A waveguide of width 4 with one bulge

x | 0 | 6 | 8 | 14 | 20 | 23 | 25 | 27 | 29 | 32
ceiling | 4 | 6 | 6 | 4 | 2 | −1 | 0 | −2 | −2 | −2
floor | 0 | 1 | 0 | −2 | −2 | −3 | −4 | −5 | −4 | −6

Two hard walls run straight between these heights, and level beyond them. Bound the eigenvalues λₙ of −∇² below the continuum.

Bounds are rounded outwards (lower ones down, upper ones up), and all levels with the potential V are rounded down. Gaps and percentages come from the printed numbers.

The continuum's edge is π²/16 = 0.6168503. A cross-section of width w costs at least V = π²/w², so the lowest level of −f″ + Vf is a lower bound. Trial states f(x) times the local transverse ground state instead see W = V + (π²(a² + ab + b²)/3 + (a − b)²/4)/w², where a and b are the floor's and ceiling's slopes. So every level of −f″ + Wf is an upper bound (Born–Huang).

x | w | a, b | Ww²
0 to 6 | 4 to 5 | 1/6, 1/3 | 115π²/108 + 1/144 = 10.52
6 to 8 | 5 to 6 | −1/2, 0 | 13π²/12 + 1/16 = 10.75
8 to 14 | 6 | −1/3, −1/3 | 10π²/9 = 10.97
14 to 20 | 6 to 4 | 0, −1/3 | 28π²/27 + 1/36 = 10.26
20 to 23 | 4 to 2 | −1/3, −1 | 40π²/27 + 1/9 = 14.73
23 to 25 | 2 to 4 | −1/2, 1/2 | 13π²/12 + 1/4 = 10.94
25 to 27 | 4 to 3 | −1/2, −1 | 19π²/12 + 1/16 = 15.69
27 to 29 | 3 to 2 | 1/2, 0 | 13π²/12 + 1/16 = 10.75
29 to 32 | 2 to 4 | −2/3, 0 | 31π²/27 + 1/9 = 11.44

At the energy edge − κ², the solution that decays on the left starts with f′/f = κ. By Sturm, a level lies lower exactly if f has a node or ends with f′/f < −κ. In unit steps, integrate with each step's least V at κ = 0.55, and with its largest W at κ = 0.5. The integration carries unrounded values.

to x | w there | least V | f′/f | largest W | f′/f
1 | 25/6 | 0.568 | 0.520 | 0.657 | 0.525
2 | 13/3 | 0.526 | 0.483 | 0.606 | 0.502
3 | 9/2 | 0.487 | 0.444 | 0.560 | 0.465
4 | 14/3 | 0.453 | 0.405 | 0.519 | 0.423
5 | 29/6 | 0.422 | 0.366 | 0.483 | 0.380
6 | 5 | 0.395 | 0.328 | 0.450 | 0.337
7 | 11/2 | 0.326 | 0.256 | 0.430 | 0.300
8 | 6 | 0.274 | 0.171 | 0.356 | 0.222
9 | 6 | 0.274 | 0.111 | 0.305 | 0.129
10 | 6 | 0.274 | 0.063 | 0.305 | 0.058
11 | 6 | 0.274 | 0.021 | 0.305 | −0.005
12 | 6 | 0.274 | −0.019 | 0.305 | −0.069
13 | 6 | 0.274 | −0.061 | 0.305 | −0.143
14 | 6 | 0.274 | −0.109 | 0.305 | −0.242
15 | 17/3 | 0.274 | −0.168 | 0.320 | −0.385
16 | 16/3 | 0.307 | −0.210 | 0.361 | −0.636
17 | 5 | 0.347 | −0.225 | 0.411 | −1.587
18 | 14/3 | 0.395 | −0.188 | 0.471 | node
19 | 13/3 | 0.453 | −0.067 | 0.547 | –
20 | 4 | 0.526 | 0.139 | 0.641 | –
21 | 10/3 | 0.617 | 0.368 | 1.326 | –
22 | 8/3 | 0.888 | 0.650 | 2.072 | –
23 | 2 | 1.388 | 0.978 | 3.683 | –
24 | 3 | 1.097 | 0.900 | 2.736 | –
25 | 4 | 0.617 | 0.646 | 1.216 | –
26 | 7/2 | 0.617 | 0.580 | 1.281 | –
27 | 3 | 0.806 | 0.669 | 1.743 | –
28 | 5/2 | 1.097 | 0.844 | 1.721 | –
29 | 2 | 1.579 | 1.091 | 2.689 | –
30 | 8/3 | 1.388 | 1.043 | 2.861 | –
31 | 10/3 | 0.888 | 0.812 | 1.609 | –
32 | 4 | 0.617 | 0.625 | 1.030 | –

The first ends above −0.55 with no node, so no level is below 0.3143. The second has a node, so λ₁ ≤ 0.3669. These and finer steps give these levels, where with V only the first is a bound:

step | levels with V | with W
1 | 0.3178, 0.4291, 0.5522 | 0.3595, 0.4913, 0.61244
1/4 | 0.3224, 0.4416, 0.5655 | 0.3533, 0.4759, 0.6009
1/32 | 0.3238, 0.4455, 0.5694 | 0.3517, 0.4717, 0.5973

Cutting off a lead 1.5 widths down with a Robin wall of coefficient κ leaves a tail that costs at least its threshold minus κ². So λₙ is at least the smaller of that and the cut region's n-th level, which finite elements bound by Lehmann–Goerisch. The same functions, with tails that decay at the rate κ, give upper bounds. Binding is the edge minus the upper bound.

n | κ | lower | upper | binding/edge | gap/binding
1 | 0.5175 | 0.348903 | 0.348904 | 43.4% | 0.00037%
2 | 0.3946 | 0.461075 | 0.461077 | 25.3% | 0.0013%
3 | 0.1735 | 0.586707 | 0.586709 | 4.89% | 0.0066%

Neumann cuts at x = 0 and 32 leave level 4 at or above 0.6861, so exactly three levels lie below the edge. Of the binding energies of the first three, in steps of 1/32, V gives 109%, 110% and 157%, and W gives 99%, 93% and 65%.